The zero-point energy of springs on a graph of five sites and six bonds

Each site has a position x and a momentum p = −i∂/∂x. Enclose the lowest eigenvalue E₀ of
  (a) 2H = Σ pᵢ² + 3x₁² + 3x₂² + 3x₃² + 3x₄² + 3x₅² + 4(x₁ − x₂)² + 4(x₁ − x₃)² + 4(x₂ − x₃)² + 4(x₂ − x₄)² + 4(x₃ − x₄)² + 4(x₄ − x₅)²
  (b) 2H = Σ pᵢ² + x₁² + 4x₂² + 4x₃² + x₄² + 2x₅² + (x₁ − x₂)² + (x₁ − x₃)² + (x₂ − x₃)² + 4(x₂ − x₄)² + 4(x₃ − x₄)² + (x₄ − x₅)²
  (c) 2H = Σ pᵢ² + x₁² + 4x₂² + 4x₃² + 3x₄² + 3x₅² + 4(x₁ − x₂)² + 4(x₁ − x₃)² + (x₂ − x₃)² + 4(x₂ − x₄)² + 4(x₃ − x₄)² + 4(x₄ − x₅)²

Bounds are rounded outwards (lower ones down, upper ones up), and the rounded matrix W has its diagonal lowered where the proof needs it. Percentages come from the rounded numbers as printed.

(a) The potential is xᵀKx/2, with K = [[11, −4, −4, 0, 0], [−4, 15, −4, −4, 0], [−4, −4, 15, −4, 0], [0, −4, −4, 15, −4], [0, 0, 0, −4, 7]]. Dropping the springs gives E₀ ≥ 5√3/2 ≥ 4.3301, and a product of Gaussians gives E₀ ≤ ½Σ√Kᵢᵢ = √7/2 + √11/2 + 3√15/2 ≤ 8.7907. The exact answer is ½ tr √K, so let W be a rounded, symmetric √K. With A = ∇ + Wx and R = K − W², 2H = A†·A + ΣWᵢᵢ + xᵀRx. If R is diagonally dominant then R ⪰ 0, and ½ tr W is a lower bound. The energy of the state exp(−xᵀWx/2) exceeds that by ¼ tr(RW⁻¹), which is at most (tr R)/(4w) if W ⪰ w > 0.

Keeping only the diagonal and the bonds, take W = [[2.9, −0.7, −0.7, 0, 0], [−0.7, 3.5, −0.6, −0.6, 0], [−0.7, −0.6, 3.5, −0.6, 0], [0, −0.6, −0.6, 3.5, −0.7], [0, 0, 0, −0.7, 2.3]].
Then R = [[1.61, 0.06, 0.06, −0.84, 0], [0.06, 1.54, −0.65, −0.16, −0.42], [0.06, −0.65, 1.54, −0.16, −0.42], [−0.84, −0.16, −0.16, 1.54, 0.06], [0, −0.42, −0.42, 0.06, 1.22]], whose diagonal dominates by 0.65, 0.25, 0.25, 0.32, 0.32. So E₀ ≥ 7.85. Gershgorin's discs give w = 1.5, and E₀ ≤ 7.85 + 7.45/(4·1.5) = 1091/120 ≤ 9.0917, which does not improve on the earlier upper bound.

Take W = [[3.16, −0.66, −0.66, −0.12, −0.04], [−0.66, 3.68, −0.64, −0.6, −0.08], [−0.66, −0.64, 3.68, −0.6, −0.08], [−0.12, −0.6, −0.6, 3.68, −0.66], [−0.04, −0.08, −0.08, −0.66, 2.52]].
Then R = [[0.1272, 0.0168, 0.0168, 0.0024, 0.0424], [0.0168, 0.246, −0.0916, −0.1, 0.0224], [0.0168, −0.0916, 0.246, −0.1, 0.0224], [0.0024, −0.1, −0.1, 0.2876, −0.0088], [0.0424, 0.0224, 0.0224, −0.0088, 0.1996]], whose diagonal dominates by 0.0488, 0.0152, 0.0152, 0.0764, 0.1036. So E₀ ≥ 8.36. Gershgorin's discs give w = 1.66, and E₀ ≤ 8.36 + 1.1064/(4·1.66) ≤ 8.5267.

Hence 8.36 ≤ E₀ ≤ 8.5267, a gap of 4.0% of the upper bound on what the springs add (8.5267 − 4.3301 = 4.1966). Numerically (uncertified) E₀ ≈ 8.4440, so the lower bound has 50% of the slack.

(b) Now K = [[3, −1, −1, 0, 0], [−1, 10, −1, −4, 0], [−1, −1, 10, −4, 0], [0, −4, −4, 10, −1], [0, 0, 0, −1, 3]]. Without springs, E₀ ≥ 3 + √2/2 ≥ 3.7071, and a product of Gaussians gives E₀ ≤ ½Σ√Kᵢᵢ = √3 + 3√10/2 ≤ 6.4755.

Keeping only the diagonal and the bonds, take W = [[1.5, −0.2, −0.2, 0, 0], [−0.2, 2.9, −0.3, −0.7, 0], [−0.2, −0.3, 2.9, −0.7, 0], [0, −0.7, −0.7, 2.8, −0.2], [0, 0, 0, −0.2, 1.6]].
Then R = [[0.67, −0.18, −0.18, −0.28, 0], [−0.18, 0.97, 0.21, −0.22, −0.14], [−0.18, 0.21, 0.97, −0.22, −0.14], [−0.28, −0.22, −0.22, 1.14, −0.12], [0, −0.14, −0.14, −0.12, 0.4]], whose diagonal dominates by 0.03, 0.22, 0.22, 0.3, 0. So E₀ ≥ 5.85. Gershgorin's discs give w = 1.1, and E₀ ≤ 5.85 + 4.15/(4·1.1) = 2989/440 ≤ 6.7932, which does not improve on the earlier upper bound.

Take W = [[1.64, −0.24, −0.24, −0.06, 0], [−0.24, 3.04, −0.26, −0.7, −0.04], [−0.24, −0.26, 3.04, −0.7, −0.04], [−0.06, −0.7, −0.7, 2.96, −0.22], [0, −0.04, −0.04, −0.22, 1.68]].
Then R = [[0.1916, 0.0188, 0.0188, −0.06, −0.0324], [0.0188, 0.1416, 0.0316, −0.0052, 0.0244], [0.0188, 0.0316, 0.1416, −0.0052, 0.0244], [−0.06, −0.0052, −0.0052, 0.2064, −0.0352], [−0.0324, 0.0244, 0.0244, −0.0352, 0.126]], whose diagonal dominates by 0.0616, 0.0616, 0.0616, 0.1008, 0.0096. So E₀ ≥ 6.18. Gershgorin's discs give w = 1.1, and E₀ ≤ 6.18 + 0.8072/(4·1.1) ≤ 6.3635.

Hence 6.18 ≤ E₀ ≤ 6.3635, a gap of 6.9% of the upper bound on what the springs add (6.3635 − 3.7071 = 2.6564). Numerically E₀ ≈ 6.2737, so the lower bound has 51% of the slack.

(c) Now K = [[9, −4, −4, 0, 0], [−4, 13, −1, −4, 0], [−4, −1, 13, −4, 0], [0, −4, −4, 15, −4], [0, 0, 0, −4, 7]]. Without springs, E₀ ≥ 5/2 + √3 ≥ 4.2320, and a product of Gaussians gives E₀ ≤ ½Σ√Kᵢᵢ = 3/2 + √7/2 + √13 + √15/2 ≤ 8.3650.

Keeping only the diagonal and the bonds, take W = [[2.6, −0.7, −0.7, 0, 0], [−0.7, 3.3, −0.3, −0.6, 0], [−0.7, −0.3, 3.3, −0.6, 0], [0, −0.6, −0.6, 3.5, −0.7], [0, 0, 0, −0.7, 2.3]].
Then R = [[1.26, −0.08, −0.08, −0.84, 0], [−0.08, 1.17, 0.13, −0.1, −0.42], [−0.08, 0.13, 1.17, −0.1, −0.42], [−0.84, −0.1, −0.1, 1.54, 0.06], [0, −0.42, −0.42, 0.06, 1.22]], whose diagonal dominates by 0.26, 0.44, 0.44, 0.44, 0.32. So E₀ ≥ 7.5. Gershgorin's discs give w = 1.2, and E₀ ≤ 7.5 + 6.36/(4·1.2) = 8.825, which does not improve on the earlier upper bound.

Take W = [[2.8, −0.68, −0.68, −0.12, −0.04], [−0.68, 3.46, −0.26, −0.6, −0.08], [−0.68, −0.26, 3.46, −0.6, −0.08], [−0.12, −0.6, −0.6, 3.7, −0.66], [−0.04, −0.08, −0.08, −0.66, 2.52]].
Then R = [[0.2192, 0.0048, 0.0048, −0.0624, 0.0248], [0.0048, 0.132, −0.0296, 0.0056, 0.0344], [0.0048, −0.0296, 0.132, 0.0056, 0.0344], [−0.0624, 0.0056, 0.0056, 0.14, 0.0044], [0.0248, 0.0344, 0.0344, 0.0044, 0.1996]], whose diagonal dominates by 0.1224, 0.0576, 0.0576, 0.062, 0.1016. So E₀ ≥ 7.97. Gershgorin's discs give w = 1.28, and E₀ ≤ 7.97 + 0.8228/(4·1.28) ≤ 8.1308.

Hence 7.97 ≤ E₀ ≤ 8.1308, a gap of 4.1% of the upper bound on what the springs add (8.1308 − 4.232 = 3.8988). Numerically E₀ ≈ 8.0450, so the upper bound has 53% of the slack.